Envelope bounds from Coulomb and oscillator tangents

(a) A particle in four dimensions has H = −∇² + V with V = √(r² + 1) (ħ²/2m = 1). E(n, ℓ) is the level with n radial nodes and angular momentum ℓ. Enclose E(0, 1), E(0, 4) and E(0, 8).
(b) As in (a), with V = 2√(r² + 1).
(c) As in (a), with V = 4√(r² + 1).

Bounds are rounded outwards (lower ones down, upper ones up). Percentage gaps come from the rounded numbers as printed.

(a) Here V′ = r/√(r² + 1), and
  (r²V′)′ = r²(2r² + 3)/(r² + 1)^(3/2) ≥ 0
  (V′/r)′ = −r/(r² + 1)^(3/2) ≤ 0
So V is convex in −1/r and concave in r². It lies above each tangent A − Z/r, with levels A − Z²/(2n + 2ℓ + 3)², and below each tangent B + ω²r², with levels B + ω(4n + 2ℓ + 4).

E(0, 1). The best Coulomb contact solves r³V′ = 25/2, near r = 2.38. At r = 5/2, Z = r²V′ = 125√29/116 and A = V + rV′ = 27√29/29, so E ≥ 27√29/29 − (25√29/116)² > 3.66. For the oscillator r³V′ = 18 near 2.68. At r = 5/2, ω² = V′/(2r) = √29/29 and B = V − rV′/2 = 33√29/116, so E ≤ 33√29/116 + 6√(√29/29) < 4.12.

E(0, 4). The best Coulomb contact solves r³V′ = 121/2, near r = 3.97. At r = 4, Z = r²V′ = 64√17/17 and A = V + rV′ = 33√17/17, so E ≥ 33√17/17 − (64√17/187)² > 6.01. For the oscillator r³V′ = 72 near 4.20. At r = 4, ω² = V′/(2r) = √17/34 and B = V − rV′/2 = 9√17/17, so E ≤ 9√17/17 + 12√(√17/34) < 6.37.

E(0, 8). The best Coulomb contact solves r³V′ = 361/2, near r = 5.68. At r = 17/3, Z = r²V′ = 4913√298/2682 and A = V + rV′ = 587√298/894, so E ≥ 587√298/894 − (4913√298/50958)² > 8.56. For the oscillator r³V′ = 200 near 5.88. At r = 6, ω² = V′/(2r) = √37/74 and B = V − rV′/2 = 19√37/37, so E ≤ 19√37/37 + 20√(√37/74) < 8.86.

The bounds, and their gap as a share of the state's kinetic energy, are
level | lower | upper | numerical (uncertified) | kinetic energy (uncertified) | gap
E(0, 1) | 3.66 | 4.12 | 4.022 | 1.21 | 38%
E(0, 4) | 6.01 | 6.37 | 6.274 | 2.01 | 18%
E(0, 8) | 8.56 | 8.86 | 8.782 | 2.87 | 10%

(b) Here V′ = 2r/√(r² + 1), and
  (r²V′)′ = 2r²(2r² + 3)/(r² + 1)^(3/2) ≥ 0
  (V′/r)′ = −2r/(r² + 1)^(3/2) ≤ 0
So V is convex in −1/r and concave in r².

E(0, 1). The best Coulomb contact solves r³V′ = 25/2, near r = 1.92. At r = 2, Z = r²V′ = 16√5/5 and A = V + rV′ = 18√5/5, so E ≥ 18√5/5 − (16√5/25)² = 18√5/5 − 256/125 > 6.00. For the oscillator r³V′ = 18 near 2.15. At r = 2, ω² = V′/(2r) = √5/5 and B = V − rV′/2 = 6√5/5, so E ≤ 6√5/5 + 6√(√5/5) < 6.70.

E(0, 4). The best Coulomb contact solves r³V′ = 121/2, near r = 3.17. At r = 13/4, Z = r²V′ = 2197√185/1480 and A = V + rV′ = 177√185/185, so E ≥ 177√185/185 − (2197√185/16280)² > 9.64. For the oscillator r³V′ = 72 near 3.35. At r = 7/2, ω² = V′/(2r) = 2√53/53 and B = V − rV′/2 = 57√53/106, so E ≤ 57√53/106 + 12√(2√53/53) < 10.21.

E(0, 8). The best Coulomb contact solves r³V′ = 361/2, near r = 4.52. At r = 9/2, Z = r²V′ = 729√85/170 and A = V + rV′ = 166√85/85, so E ≥ 166√85/85 − (729√85/3230)² > 13.67. For the oscillator r³V′ = 200 near 4.68. At r = 9/2, ω² = V′/(2r) = 2√85/85 and B = V − rV′/2 = 89√85/170, so E ≤ 89√85/170 + 20√(2√85/85) < 14.15.

The bounds, and their gap as a share of the state's kinetic energy, are
level | lower | upper | numerical (uncertified) | kinetic energy (uncertified) | gap
E(0, 1) | 6.00 | 6.70 | 6.557 | 1.88 | 37%
E(0, 4) | 9.64 | 10.21 | 10.072 | 3.16 | 18%
E(0, 8) | 13.67 | 14.15 | 14.022 | 4.53 | 11%

(c) Here V′ = 4r/√(r² + 1), and
  (r²V′)′ = 4r²(2r² + 3)/(r² + 1)^(3/2) ≥ 0
  (V′/r)′ = −4r/(r² + 1)^(3/2) ≤ 0
So V is convex in −1/r and concave in r².

E(0, 1). The best Coulomb contact solves r³V′ = 25/2, near r = 1.55. At r = 3/2, Z = r²V′ = 27√13/13 and A = V + rV′ = 44√13/13, so E ≥ 44√13/13 − (27√13/65)² > 9.96. For the oscillator r³V′ = 18 near 1.73. At r = 5/3, ω² = V′/(2r) = 3√34/17 and B = V − rV′/2 = 43√34/51, so E ≤ 43√34/51 + 6√(3√34/17) < 11.01.

E(0, 4). The best Coulomb contact solves r³V′ = 121/2, near r = 2.53. At r = 5/2, Z = r²V′ = 125√29/29 and A = V + rV′ = 108√29/29, so E ≥ 108√29/29 − (125√29/319)² > 15.60. For the oscillator r³V′ = 72 near 2.68. At r = 8/3, ω² = V′/(2r) = 6√73/73 and B = V − rV′/2 = 164√73/219, so E ≤ 164√73/219 + 12√(6√73/73) < 16.46.

E(0, 8). The best Coulomb contact solves r³V′ = 361/2, near r = 3.60. At r = 11/3, Z = r²V′ = 2662√130/585 and A = V + rV′ = 502√130/195, so E ≥ 502√130/195 − (2662√130/11115)² > 21.89. For the oscillator r³V′ = 200 near 3.73. At r = 11/3, ω² = V′/(2r) = 3√130/65 and B = V − rV′/2 = 139√130/195, so E ≤ 139√130/195 + 20√(3√130/65) < 22.64.

The bounds, and their gap as a share of the state's kinetic energy, are
level | lower | upper | numerical (uncertified) | kinetic energy (uncertified) | gap
E(0, 1) | 9.96 | 11.01 | 10.816 | 2.90 | 36%
E(0, 4) | 15.60 | 16.46 | 16.265 | 4.93 | 17%
E(0, 8) | 21.89 | 22.64 | 22.458 | 7.13 | 11%